Quenched free energy of a disordered Blume–Capel chain

An infinite chain has spins σ = 0, ±1. A step adds a spin, with weight x^(1 + σσ′) for its bond, times u if it is ±1 or v if it is 0. Steps are independently of type A with u = 2 or B with u = 3, with probabilities 4/5 and 1/5, and x = 2 and v = 2 throughout. Bound γ = lim ⟨ln Z⟩/N = −βf per step.

Bounds are rounded outwards (lower ones down, upper ones up), as are the least and greatest ratios below. Gaps come from the printed numbers.

The state is the last spin, ±1 or 0. From the old state (row) to the new (column), the transfer matrices are A = [10 4; 8 4] and B = [15 4; 12 4].

By Jensen, averaging Z itself bounds γ from above: (4/5)A + (1/5)B = [55 20; 44 20]/5 has the characteristic polynomial 5λ² − 75λ + 44 and top eigenvalue (75 + √4745)/10 ≈ 14.3884, so γ ≤ 2.6665. Multiplying each type's matrix by some c > 0 only adds ⟨ln c⟩ to γ, but can improve this annealed bound (Morita). Annealing shifts the types' frequencies to 0.745 and 0.255, and c = (4, 3) counters that. It gives [205 76; 164 76]/5, with eigenvalue (281 + √66497)/10 ≈ 53.8870, and subtracting (4/5) ln 4 + (1/5) ln 3 leaves γ ≤ 2.6582. Such weights on runs of 2, 3 and 4 steps give 2.6580792, 2.6580792 and 2.6580792. From below, ln Z is convex in the entries' logarithms, so each entry may be replaced by its geometric mean: [10.84472 4; 8.675774 4] has eigenvalue 14.2353, and γ ≥ 2.6557.

End the product of matrices with the column e = (4, 3), which doesn't change γ. A step M after the k steps W multiplies Z by a weighted mean of the ratios of WMe's components to We's, whatever came earlier. So the mean logarithms of the least and greatest ratio bound γ.
k = 0: Ae = (52, 44): 13 to 44/3; Be = (72, 60): 18 to 20. So (4/5) ln 13 + (1/5) ln 18 ≤ γ ≤ (4/5) ln(44/3) + (1/5) ln 20, or 2.630 ≤ γ ≤ 2.748.
k = 1: AAe = (696, 592): 174/13 to 148/11; ABe = (960, 816): 240/13 to 204/11; BAe = (956, 800): 239/18 to 40/3; BBe = (1320, 1104): 55/3 to 92/5. So (16/25) ln(174/13) + (4/25) ln(240/13) + (4/25) ln(239/18) + (1/25) ln(55/3) ≤ γ ≤ (16/25) ln(148/11) + (4/25) ln(204/11) + (4/25) ln(40/3) + (1/25) ln(92/5), or 2.6568 ≤ γ ≤ 2.6618.
k = 2: AAAe = (9328, 7936): 1166/87 to 496/37; AABe = (12864, 10944): 536/29 to 684/37; ABAe = (12760, 10848): 319/24 to 226/17; ABBe = (17616, 14976): 367/20 to 312/17; BAAe = (12808, 10720): 13.397 to 67/5; BABe = (17664, 14784): 18.476 to 462/25; BBAe = (17540, 14672): 877/66 to 917/69; BBBe = (24216, 20256): 1009/55 to 422/23. The unrounded ratios give 2.65802 ≤ γ ≤ 2.65824.
k = 3: AAAAe = (125024, 106368): 13.403 to 831/62; AAABe = (172416, 146688): 18.483 to 573/31; AABAe = (170992, 145472): 13.292 to 13.293; AABBe = (236064, 200832): 18.350 to 1046/57; ABAAe = (170960, 145344): 13.398 to 13.399; ABABe = (235776, 200448): 18.477 to 18.478; ABBAe = (234088, 199008): 13.288 to 691/52; ABBBe = (323184, 274752): 18.346 to 477/26; BAAAe = (171664, 143680): 13.402 to 898/67; BAABe = (236736, 198144): 18.483 to 18.484; BABAe = (234792, 196512): 13.292 to 13.293; BABBe = (324144, 271296): 18.350 to 1413/77; BBAAe = (235000, 196576): 13.397 to 13.399; BBABe = (324096, 271104): 18.477 to 18.478; BBBAe = (321788, 269168): 13.288 to 13.289; BBBBe = (444264, 371616): 18.345 to 18.346. The unrounded ratios give 2.6580769 ≤ γ ≤ 2.6580859.

Gaps are relative to the plain annealed bound's excess over the last row's midpoint, 0.0084.
k | sequences | γ ≥ | γ ≤ | gap | time
3 | 16 | 2.6580769 | 2.6580859 | 0.11% | <0.01 s
4 | 32 | 2.65807905 | 2.65807944 | 0.0046% | <0.01 s
5 | 64 | 2.658079145 | 2.658079162 | 0.00020% | <0.01 s

The periodic chain AABAA grows at 2.6580 per step, below γ. Long pure stretches, with eigenvalues 7 + √41 and (19 + √313)/2, give 2.6583, above γ.